Certified correlations of the spin-½ XX distorted diamond chain

Each cell n ∈ ℤ has spins aₙ, bₙ and cₙ of length ½ (ħ = 1), and

H = Σₙ [aˣₙbˣₙ + aʸₙbʸₙ + cˣₙaˣₙ₊₁ + cʸₙaʸₙ₊₁ + 0.5 (bˣₙcˣₙ + bʸₙcʸₙ) + 2 (aˣₙcˣₙ + aʸₙcʸₙ + bˣₙaˣₙ₊₁ + bʸₙaʸₙ₊₁)].

Bound the mean of O = aˣₙcˣₙ + aʸₙcʸₙ, averaged over n, in every ground state, and then other correlations.

Bounds are rounded outwards (lower ones down, upper ones up). Widths come from the printed bounds.

The spectrum of O runs from −0.5 to 0.5. A matrix-product state of bond dimension χ = 48 has energy at most U = −1.66 per cell. A ground state of H is a trial state for H + tΣₙO, so if that operator's energy is at least L(t), then t⟨O⟩ ≥ L(t) − U.

For t = 2, that operator is the sum of the translates of

K = aˣ₂bˣ₂ + aʸ₂bʸ₂ + cˣ₁aˣ₂ + cʸ₁aʸ₂ + 0.3 (bˣ₁cˣ₁ + bʸ₁cʸ₁) + 0.2 (bˣ₂cˣ₂ + bʸ₂cʸ₂) + 4 (aˣ₂cˣ₂ + aʸ₂cʸ₂) + 2 (bˣ₁aˣ₂ + bʸ₁aʸ₂).

The sectors of K begin at −2.4822 for total Sᶻ = ±½, −2.316 for ±3/2 and 0 for ±5/2. So ⟨O⟩ ≥ (−2.483 + 1.66)/2 ≥ −0.412.

For t = −1, take

K = aˣ₂bˣ₂ + aʸ₂bʸ₂ + cˣ₁aˣ₂ + cʸ₁aʸ₂ + 0.25 (bˣ₁cˣ₁ + bʸ₁cʸ₁) + 0.25 (bˣ₂cˣ₂ + bʸ₂cʸ₂) + aˣ₂cˣ₂ + aʸ₂cʸ₂ + 2 (bˣ₁aˣ₂ + bʸ₁aʸ₂).

The sectors of K begin at −1.426 for total Sᶻ = ±½, −1.272 for ±3/2 and 0 for ±5/2. So ⟨O⟩ ≤ (−1.426 + 1.66)/(−1) ≤ −0.234.

Averaged over translations, any state's density matrix on the consecutive sites a₁, b₁, c₁, a₂, b₂, c₂, a₃, b₃, c₃ (written a₁…c₃) has equal marginals on its first and last six spins. Minimizing the energy over all such matrices, at round values of t picked with hindsight from the optimization below, gives:

t | L(t) | ⟨O⟩
−2 | −1.148 | ≤ −0.256
−1 | −1.381 | ≤ −0.279
−0.5 | −1.525 | ≤ −0.270
0.5 | −1.855 | ≥ −0.390
1 | −2.038 | ≥ −0.378
2 | −2.431 | ≥ −0.386

With t optimized for each side, and shown rounded, the interval closes as follows. Each row rests on separate certificates, which are not printed. At infinite t, H drops out, which leaves a bound on O alone, such as an end of its spectrum. Widths are fractions of the operator's spectral range.

best cluster tried of each length, by L(0) | L(0) | best t (lower, upper) | ⟨O⟩ | width | time
a₁…a₂ | −2.144 | ∞, −2.32 | −0.5 to −0.202 | 30% | 0.06 s
b₁…c₂ | −1.732 | 2.12, −1.21 | −0.411 to −0.239 | 17% | 0.09 s
a₁…c₂ | −1.732 | 2.1, −1.479 | −0.411 to −0.246 | 17% | 0.1 s
b₁…b₃ | −1.702 | 1.467, −1.23 | −0.390 to −0.261 | 13% | 0.2 s
a₁…b₃ | −1.696 | 1.29, −1.2 | −0.385 to −0.264 | 12% | 0.5 s
a₁…c₃ | −1.684 | 1.05, −0.89 | −0.378 to −0.279 | 9.9% | 2 s

Without any U, a₁…c₃ allows −0.5 to 0.5; with U = −1.37499 (χ = 1), −0.474 to −0.117; with U = −1.525 (χ = 2), −0.442 to −0.189; with U = −1.6542 (χ = 4), −0.383 to −0.273.

The same method bounds other means. The last two columns, from the density matrix that gives L(0) and from the trial state, are uncertified.

operator | spectral range | proved on a₁…c₃ | width | at L(0) | trial state
aˣₙbˣₙ + aʸₙbʸₙ | 1 | −0.292 to −0.181 | 11% | −0.240 | −0.224
bˣₙcˣₙ + bʸₙcʸₙ | 1 | 0.195 to 0.291 | 9.6% | 0.247 | 0.229
aˣₙcˣₙ + aʸₙcʸₙ | 1 | −0.378 to −0.279 | 9.9% | −0.331 | −0.331
aᶻₙbᶻₙ | 0.5 | −0.069 to 0.009 | 16% | −0.030 | −0.028
bᶻₙcᶻₙ | 0.5 | −0.055 to 0.033 | 18% | −0.013 | −0.003
aᶻₙcᶻₙ | 0.5 | −0.134 to −0.045 | 18% | −0.090 | −0.093
cᶻₙbᶻₙ₊₁ | 0.5 | −0.070 to 0.033 | 21% | −0.018 | −0.008
cˣₙbˣₙ₊₁ + cʸₙbʸₙ₊₁ | 1 | 0.144 to 0.294 | 15% | 0.234 | 0.195
aᶻₙaᶻₙ₊₁ | 0.5 | −0.028 to 0.031 | 12% | 0.001 | 0.001

These averages over n have consequences. The term 0.5 (bˣₙcˣₙ + bʸₙcʸₙ) has a positive mean energy, at least 0.097. The spins aₙ and cₙ are entangled for at least some n, as −0.279 < −0.25, the limit for separable states. The signs of ⟨aᶻₙbᶻₙ⟩, ⟨bᶻₙcᶻₙ⟩, ⟨cᶻₙbᶻₙ₊₁⟩ and ⟨aᶻₙaᶻₙ₊₁⟩ stay open.